Casimir bounds for Mn₅Fe₃ as a square prism

Sites 1, 2, 4, 5, 7 are Mn³⁺ (s = 2); sites 3, 6, 8 are Fe³⁺ (s = 5/2). H = Σ J Sᵢ·Sⱼ over 12 bonds (model values, cm⁻¹):
J = 30 on 2–6, 3–7, 4–8
J = 20 on 2–3, 3–4, 5–6, 5–8, 6–7, 7–8
J = 12 on 1–5
J = 10 on 1–2, 1–4
Bound E₀, the lowest of its 675,000 energies, by splitting H into solvable pieces.

Bounds are rounded outwards (lower ones down, upper ones up). Gaps, the slack and its shares come from the printed numbers.

If H is a sum of pieces, E₀ is at least the sum of their lowest eigenvalues. S(A) sums the spins on the sites A, so S(A)² = Σ s(s+1) + 2Σ Sᵢ·Sⱼ. Two such spins of sizes a and b, coupled to c (written a ⊗ b → c), have S(A)·S(B) = [c(c+1) − a(a+1) − b(b+1)]/2. Images are under (2 4)(6 8).

Minimizing each bond, E₀ ≥ −2×10×2×(2 + 1) − 12×2×(2 + 1) − 6×20×2×(5/2 + 1) − 3×30×2×(5/2 + 1) = −1662. That would need S₁·S(2,4,5) = −3×6 = −18, below its minimum −14.

A star is a site with some of its neighbours. A linear program shares the couplings among stars:
  10 S₂·S(1,3,6) ≥ −10×2×(7 + 1) = −160; likewise S₄·S(1,3,8)
  12 S₅·S(1,6,8) ≥ −12×2×(7 + 1) = −192
  20 S₇·S(3,6,8) ≥ −20×2×(15/2 + 1) = −340
  10 S₂·S(3,6) ≥ −10×2×(5 + 1) = −120; likewise S₄·S(3,8)
  8 S₆·S(2,5) ≥ −8×(5/2)×(4 + 1) = −100; likewise S₈·S(4,5)
  2 S₂·S₆ ≥ −2×2×(5/2 + 1) = −14; likewise S₄·S₈
  10 S₃·S₇ ≥ −10×2×(5/2 + 1) = −70
Pairs in several pieces get their full J: 2×10 = 20 on 2–3; 2×10 + 8 + 2 = 30 on 2–6; 20 + 10 = 30 on 3–7; 12 + 8 = 20 on 5–6 (and pairs equivalent by symmetry). So E₀ ≥ −2×160 − 192 − 340 − 2×120 − 2×100 − 2×14 − 70 = −1390. Bicliques such as S(1,3)·S(2,4) gain nothing.

Any state's mean energy bounds E₀ from above. A collinear state with 2, 4, 5, 7 down satisfies every bond and gives −3×150 − 6×100 − 48 − 2×40 = −1178. In a coupled state Sᵢ acts as gᵢS(A) (projection theorem), with g = 1 at first. Joining A to B adds the energy K times the product S(A)·S(B), where K = Σ J gᵢgⱼ over the bonds between them:
  Align S(1,3,6) to 7: g = 2/7 for s = 2 and 5/14 for s = 5/2.
  Align S(4,5,7) to 6: g = 1/3.
  S(1,3,6) with S₂, 7 ⊗ 2 → 5: product (30 − 56 − 6)/2 = −16, K = 10×(2/7) + 20×(5/14) + 30×(5/14) = 145/7, energy −2320/7; g scales by (56 − 16)/30 = 4/3 and −1/3.
  S(1,2,3,6) with S₈, 5 ⊗ 5/2 → 15/2: product (63.75 − 30 − 8.75)/2 = 12.5, K = 0, energy 0; g scales by (30 + 12.5)/63.75 = 2/3 and 1/3.
  S(1,2,3,6,8) with S(4,5,7), 15/2 ⊗ 6 → 3/2: product (3.75 − 63.75 − 42)/2 = −51, K = 10×(16/63)×(1/3) + 12×(16/63)×(1/3) + 3×20×(20/63)×(1/3) + 30×(20/63)×(1/3) + 30×(1/3)×(1/3) + 2×20×(1/3)×(1/3) = 3622/189, energy −61574/63.
So E₀ ≤ −2320/7 − 61574/63 = −82454/63, with S = 3/2.

method | certified E₀ | relative gap to −1333.1
12 bonds | ≥ −1662.0 | 25%
+ 32 stars | ≥ −1390.0 | 4.3%
+ 6 bicliques | ≥ −1390.0 | 4.3%
+ mixtures of S(A)², S(B)², S(A)·S(B) (0.1 s) | ≥ −1390.0 | 4.3%
SDP, ⟨O†O⟩ ≥ 0 for O linear in the spins (18 moments, <0.1 s) | ≥ −1713.6 | 29%
SDP, O quadratic (244 moments, 0.1 s) | ≥ −1334.8 | 0.13%
collinear | ≤ −1178.0 | 12%
coupled | ≤ −1308.7 | 1.8%
matrix-product state (80 multiplets kept, S = 3/2, 1 s) | ≤ −1333.1 | 0

Uncertified ⟨Sᵢ·Sⱼ⟩, averaged over images, in the matrix-product state (coupled state in brackets): −4.23 (−4.44) on 1–2, −4.49 (−4.32) on 1–5, −5.52 (−5.56) on 2–3, −5.95 (−5.69) on 2–6, −5.87 (−5.40) on 3–7, −5.61 (−5.53) on 5–6, −5.41 (−5.53) on 6–7. The last split's slack, −1333.1 + 1390 = 56.9, divides among its pieces by how far their means in that state (from unrounded correlations) exceed their minima:
piece | mean | minimum | share with images
8 S₆·S(2,5) | −92.5 | −100 | 26%
10 S₃·S₇ | −58.7 | −70 | 20%
10 S₂·S(3,6) | −114.7 | −120 | 19%
20 S₇·S(3,6,8) | −333.8 | −340 | 11%
10 S₂·S(1,3,6) | −157.0 | −160 | 11%
2 S₂·S₆ | −11.9 | −14 | 7%
12 S₅·S(1,6,8) | −188.4 | −192 | 6%